Charge transfer with three strictly correlated electrons on 8 sites of a simple cubic lattice

A finite lattice model has three electrons, at most one per site. The sites are A (0,0,0), B (1,0,0), C (2,0,0), D (2,1,0), E (3,1,0), F (3,1,1), G (4,1,1), H (3,2,1). The Coulomb pair energy 100/r is rounded to w = 100, 71, 58, 50, 45, 41, 33, 32, 30, 27, 24 at squared distances r² = 1, 2, 3, 4, 5, 6, 9, 10, 11, 14, 18. For 0 ≤ x ≤ 0.6 the mean occupations are ρ = A x, B 0.25, C 0.55, D 0.75 − x, E 0.6 − x, F 0.5, G 0.1 + x, H 0.25. A plan is a mixture of configurations (lists of occupied sites) with these means, and V(x) is the least mean repulsion of any plan.

The pair energies are
    B   C   D   E   F   G   H
A 100  50  45  32  30  24  27
B     100  71  45  41  30  33
C         100  71  58  41  41
D             100  71  45  58
E                 100  71  71
F                     100 100
G                          71

Lower bounds. For a potential u on the sites, let c be the least of repulsion minus summed u over the 56 configurations. Averaging over a plan gives V(x) ≥ c + Σ u_i ρ_i(x), a line of slope u_A + u_G − u_D − u_E. Each u below is optimal at the stated x, and a configuration that attains c is in brackets.
1. At x = 0, u = (0, 39, 85, 127, 127, 94, 39, 48) has c = 177 − 254 = −77 (ADE) and Σuρ = 290.85 − 215x, so V ≥ 213.85 − 215x.
2. At x = 0.6, u = (0, 17, 36, 35, 48, 75, 52, 38) has c = 138 − 111 = 27 (ACF) and Σuρ = 131.3 − 31x, so V ≥ 158.3 − 31x.
3. Lines 1 and 2 cross at x ≈ 0.30, where u = (0, 37, 74, 82, 82, 89, 52, 52) has c = 138 − 163 = −25 (ACF) and Σuρ = 223.35 − 112x, so V ≥ 198.35 − 112x.
4. Lines 1 and 3 cross at x ≈ 0.15, where u = (0, 37, 83, 116, 113, 113, 70, 70) has c = 146 − 229 = −83 (ADF) and Σuρ = 290.7 − 159x, so V ≥ 207.7 − 159x.
5. Lines 2 and 3 cross at x ≈ 0.49, where u = (0, 32, 60, 68, 68, 93, 61, 47) has c = 138 − 153 = −15 (ACF) and Σuρ = 197.15 − 75x, so V ≥ 182.15 − 75x.
6. Lines 1 and 4 cross at x ≈ 0.11, where u = (0, 37, 83, 116, 113, 82, 39, 39) has c = 177 − 229 = −52 (ADE) and Σuρ = 264.35 − 190x, so V ≥ 212.35 − 190x.
7. Lines 3 and 4 cross at x ≈ 0.20, where u = (0, 37, 83, 103, 100, 113, 70, 70) has c = 146 − 216 = −70 (ADF) and Σuρ = 273.15 − 133x, so V ≥ 203.15 − 133x.
8. Lines 3 and 5 cross at x ≈ 0.44, where u = (0, 37, 74, 82, 82, 98, 61, 52) has c = 138 − 172 = −34 (ACF) and Σuρ = 228.75 − 103x, so V ≥ 194.75 − 103x.
9. Lines 2 and 5 cross at x ≈ 0.54, where u = (0, 32, 51, 59, 59, 84, 52, 47) has c = 138 − 135 = 3 (ACF) and Σuρ = 174.65 − 66x, so V ≥ 177.65 − 66x.
10. Lines 1 and 6 cross at x = 0.06, where u = (0, 39, 85, 118, 118, 85, 39, 39) has c = 177 − 236 = −59 (ADE) and Σuρ = 271.95 − 197x, so V ≥ 212.95 − 197x.
11. Lines 3 and 7 cross at x ≈ 0.23, where u = (0, 37, 83, 91, 88, 101, 58, 58) has c = 138 − 184 = −46 (ACF) and Σuρ = 246.75 − 121x, so V ≥ 200.75 − 121x.
12. Lines 2 and 9 cross at x ≈ 0.55, where u = (0, 19, 38, 37, 50, 75, 52, 38) has c = 138 − 113 = 25 (ACF) and Σuρ = 135.6 − 35x, so V ≥ 160.6 − 35x.
13. Lines 6 and 10 cross at x ≈ 0.09, where u = (0, 37, 83, 116, 116, 85, 39, 39) has c = 177 − 232 = −55 (ADE) and Σuρ = 267.65 − 193x, so V ≥ 212.65 − 193x.
14. Lines 3 and 11 cross at x ≈ 0.27, where u = (0, 37, 77, 85, 82, 89, 52, 52) has c = 138 − 166 = −28 (ACF) and Σuρ = 227.25 − 115x, so V ≥ 199.25 − 115x.

Upper bounds. At both ends, and wherever the highest line changes, a plan attains it:
x = 0: 0.3 CDF + 0.25 CEH + 0.15 BDE + 0.1 BDF + 0.1 DEF + 0.1 DEG costs 0.3·229 + 0.25·183 + 0.15·216 + 0.1·183 + 0.1·271 + 0.1·216 = 213.85.
Lines 1 and 10, x = 0.9/18 = 0.05: 0.25 CDF + 0.25 CEH + 0.2 BDF + 0.15 DEG + 0.05 ADE + 0.05 BDE + 0.05 CEF costs 0.25·229 + 0.25·183 + 0.2·183 + 0.15·216 + 0.05·177 + 0.05·216 + 0.05·229 = 203.1.
Lines 10 and 13, x = 0.3/4 = 0.075: 0.25 BDF + 0.25 CEH + 0.225 CDF + 0.125 DEG + 0.075 ADE + 0.05 CEG + 0.025 CEF costs 0.25·183 + 0.25·183 + 0.225·229 + 0.125·216 + 0.075·177 + 0.05·183 + 0.025·229 = 198.175.
Lines 13 and 6, x = 0.3/3 = 0.1: 0.25 BDF + 0.25 CEH + 0.2 CDF + 0.1 CEG + 0.1 DEG + 0.05 ADE + 0.05 ADF costs 0.25·183 + 0.25·183 + 0.2·229 + 0.1·183 + 0.1·216 + 0.05·177 + 0.05·146 = 193.35.
Lines 6 and 4, x = 4.65/31 = 0.15: 0.25 BDF + 0.25 CEH + 0.15 ADF + 0.15 CEG + 0.1 CDF + 0.05 CDG + 0.05 DEG costs 0.25·183 + 0.25·183 + 0.15·146 + 0.15·183 + 0.1·229 + 0.05·186 + 0.05·216 = 183.85.
Lines 4 and 7, x = 4.55/26 = 0.175: 0.25 BDF + 0.25 CEH + 0.175 ADF + 0.175 CEG + 0.075 CDG + 0.05 CDF + 0.025 DFG costs 0.25·183 + 0.25·183 + 0.175·146 + 0.175·183 + 0.075·186 + 0.05·229 + 0.025·216 = 179.875.
Lines 7 and 11, x = 2.4/12 = 0.2: 0.25 BDF + 0.2 ADF + 0.2 CEG + 0.2 CEH + 0.05 CDF + 0.05 CDG + 0.05 CGH costs 0.25·183 + 0.2·146 + 0.2·183 + 0.2·183 + 0.05·229 + 0.05·186 + 0.05·153 = 176.55.
Lines 11 and 14, x = 1.5/6 = 0.25: 0.25 BDF + 0.2 ADF + 0.2 CEG + 0.15 CEH + 0.1 CGH + 0.05 ACF + 0.05 CDG costs 0.25·183 + 0.2·146 + 0.2·183 + 0.15·183 + 0.1·153 + 0.05·138 + 0.05·186 = 170.5.
Lines 14 and 3, x = 0.9/3 = 0.3: 0.2 ADF + 0.2 BDF + 0.2 CEG + 0.15 CGH + 0.1 ACF + 0.1 CEH + 0.05 BDG costs 0.2·146 + 0.2·183 + 0.2·183 + 0.15·153 + 0.1·138 + 0.1·183 + 0.05·146 = 164.75.
Lines 3 and 8, x = 3.6/9 = 0.4: 0.25 CGH + 0.2 ACF + 0.2 ADF + 0.1 BDF + 0.1 BEG + 0.1 CEG + 0.05 BDG costs 0.25·153 + 0.2·138 + 0.2·146 + 0.1·183 + 0.1·146 + 0.1·183 + 0.05·146 = 153.55.
Lines 8 and 5, x = 12.6/28 = 0.45: 0.25 ACF + 0.25 CGH + 0.2 ADF + 0.15 BEG + 0.1 BDG + 0.05 CFG costs 0.25·138 + 0.25·153 + 0.2·146 + 0.15·146 + 0.1·146 + 0.05·199 = 148.4.
Lines 5 and 9, x = 4.5/9 = 0.5: 0.3 ACF + 0.25 CGH + 0.1 ADF + 0.1 ADG + 0.1 BEG + 0.1 BFG + 0.05 BDG costs 0.3·138 + 0.25·153 + 0.1·146 + 0.1·114 + 0.1·146 + 0.1·171 + 0.05·146 = 144.65.
Lines 9 and 12, x = 17.05/31 = 0.55: 0.35 ACF + 0.2 ADG + 0.2 CGH + 0.15 BFG + 0.05 BEG + 0.05 BGH costs 0.35·138 + 0.2·114 + 0.2·153 + 0.15·171 + 0.05·146 + 0.05·134 = 141.35.
Lines 12 and 2, x = 2.3/4 = 0.575: 0.325 ACF + 0.175 ADG + 0.175 BFG + 0.175 CGH + 0.075 BGH + 0.05 ACG + 0.025 AEG costs 0.325·138 + 0.175·114 + 0.175·171 + 0.175·153 + 0.075·134 + 0.05·115 + 0.025·127 = 140.475.
x = 0.6: 0.3 ACF + 0.15 ADG + 0.15 BFG + 0.15 CGH + 0.1 ACG + 0.1 BGH + 0.05 AFG costs 0.3·138 + 0.15·114 + 0.15·171 + 0.15·153 + 0.1·115 + 0.1·134 + 0.05·154 = 139.7.
Mixing neighbouring plans attains it in between, so V is exact throughout. Its greatest sag below its end-to-end chord is 12.58, and relative to that the largest gap was 124% with 2 lines, 18% with 3, 17% with 4, 9.9% with 5, 4.9% with 6, 3.0% with 7 or 8, 2.7% with 9 or 10 and 0.79% with 11 to 13.

At a kink two potentials are optimal, so their difference stops a combination of counts n from fluctuating:
x | slope | in every optimal plan
0.05 | −215 → −197 | n(ABCG) = 1
0.075 | −197 → −193 | n(AFGH) = 1
0.1 | −193 → −190 | n(EF) = 1
0.15 | −190 → −159 | n(FGH) = 1
0.175 | −159 → −133 | n(DE) = 1
0.2 | −133 → −121 | n(ABC) = 1
0.25 | −121 → −115 | n(AB) − n(F) = 0
0.3 | −115 → −112 | n(CD) = 1
0.4 | −112 → −103 | n(FG) = 1
0.45 | −103 → −75 | 14n(AG) + 9n(BFH) = 23
0.5 | −75 → −66 | n(ABH) = 1
0.55 | −66 → −35 | 9n(AG) − 4n(BC) − 13n(D) = 5, and also n(BCD) = 1
0.575 | −35 → −31 | n(AFGH) = 2
For any bias b between −190 and −159, V(x) − bx is least at x = 0.15.